Ground state of 23 particles with the inverse-cube repulsion 1/r³ on a sphere under gravity

23 identical classical particles lie on the sphere ρ² + z² = 1, each with the energy U = 10(1 + z) (ρ is the distance from the z axis). Each of the 253 pairs adds v = 1/r³, with r the straight-line distance. Enclose the lowest energy E₀ over all configurations.

Bounds are rounded outwards (lower ones down, upper ones up). Gaps come from the printed bounds, and shares of the gap are rounded so that they add up.

The tangent in r² at r = 1.45 gives v ≥ 0.82004 − 0.23402r² (rounded outwards). All points lie in a ball of squared radius 1, so Σ_pairs r² ≤ 529, while U ≥ 0, and E₀ ≥ 83.

The best of 600 numerical descents (point group C3), with its particles grouped by place on the meridian, and with distances and energies from the unrounded positions:
particles | ρ | z | azimuths φ (°) | nearest r | ΣU | Σv within
1 | 0 | 1 | – | 0.931 | 20.00 | 0
6 | 0.82 to 0.88 | 0.47 to 0.57 | 0 64 120 184 240 304 | 0.764 | 91.22 | 12.22
3 | 0.999 | −0.053 | 26 146 266 | 0.689 | 28.40 | 0.58
6 | 0.96 to 0.98 | −0.29 to −0.22 | 65 106 185 226 305 346 | 0.68 to 0.69 | 44.96 | 12.62
6 | 0.61 to 0.7 | −0.79 to −0.71 | 26 87 146 207 266 327 | 0.65 | 14.95 | 25.77
1 | 0 | −1 | – | 0.648 | 0 | 0
Pairs between rows add 155.95. The total, verified and rounded up, gives E₀ ≤ 406.7.

Let K(x, x′) = Σ_m K_m(s, s′) cos m(φ − φ′), s being the place on the meridian. If each K_m is a positive semidefinite form in a few functions of s, then Σ_ij K, with i = j included, is a sum of squares. Subtracting it and sharing the one-body terms among the pairs gives E₀ ≥ 253 min [v − 2K(x, x′) + W(x) + W(x′)] with W = [U − K(x, x)]/22. With functions adapted to the trial configuration above, a semidefinite program picks K at sampled positions, and the minimum is then bounded rigorously on small cells that cover all positions. Its dual, the relaxed optimum, is a pair distribution that no configuration need have. The table gives its (uncertified) particle count and mean z in zones cut midway between the rows above, omitting zones with under 0.01 and merging neighbours whose means nearly coincide. Gaps are relative to 23a|v′(a)| = 214, with a = 0.686 the median nearest distance.
functions for m = 0, 1, … | relaxed optimum | lower bound | gap | seconds
5 2 2 | 0.14 at 0.96, 2.42 at 0.55, 10.21 at −0.14, 9.68 at −0.79, 0.55 at −0.96 | 298 | 51% | 6.8
6 4 3 2 1 | 0.66 at 0.94, 4.06 at 0.46, 5.46 at 0.02, 4.78 at −0.4, 7.4 at −0.77, 0.64 at −0.99 | 366.6 | 19% | 6.4
9 6 5 4 3 3 1 | 0.61 at 0.93, 5.3 at 0.53, 4.27 at 0.07, 5.28 at −0.34, 6.51 at −0.73, 1.03 at −0.97 | 397.7 | 4.2% | 5.9
12 9 8 7 6 5 4 4 2 1 1 | 0.84 at 0.93, 5.84 at 0.53, 4.08 at 0.05, 5.08 at −0.33, 6.4 at −0.74, 0.76 at −0.99 | 403.8 | 1.4% | 10
13 12 11 10 9 8 7 6 5 4 3 2 1 | 0.72 at 0.94, 6.07 at 0.53, 4.14 at 0.04, 4.75 at −0.33, 6.49 at −0.73, 0.83 at −0.97 | 404.0 | 1.3% | 12

A harmonic costs nothing on a thin ring where its own sum vanishes. On the trial's first row of 6, the unrounded angles give Σ_ij cos m(φ − φ′) = 0, 0, 0.47, 0, 0, 34.16, 0, 0, 4.06, 0, 0, 29.01 for m = 1 to 12. Of the best kernel's gap of 2.7 (with shares from unrounded values), 34% is the trial's Σ_ij K, led by m = 3 (22%), m = 6 (6%) and m = 0 (4%). Passing from sampled positions to whole cells loses 21%, and the rest is pairs above the minimum.

The number n of particles with z > cos(5π/32) ≈ 0.882 is 1 in the trial and 0.72 in the best kernel's relaxed optimum. Once n is fixed, pairs with two, one or no particles there can have separate minima. For n = 1 a new kernel gives 22 × 1.5977 + 231 × 1.5961 ≥ 403.8. One more kernel is made for n = 0 and one for n = 2 to 23 together (24 s in all), and each n takes the best bound from any kernel, the earlier ones included:
n | E, at least
0 to 2 | 404.0
3 | 404.3
4 | 404.8
5 | 405.3
6 | 405.8
7 | 406.4
8 to 23 | 407.0
Bounds above 406.7 rule out all but n = 0 to 7 for a ground state. In all, 404.0 ≤ E₀ ≤ 406.7, a gap of 1.3% against the tangent's 151%.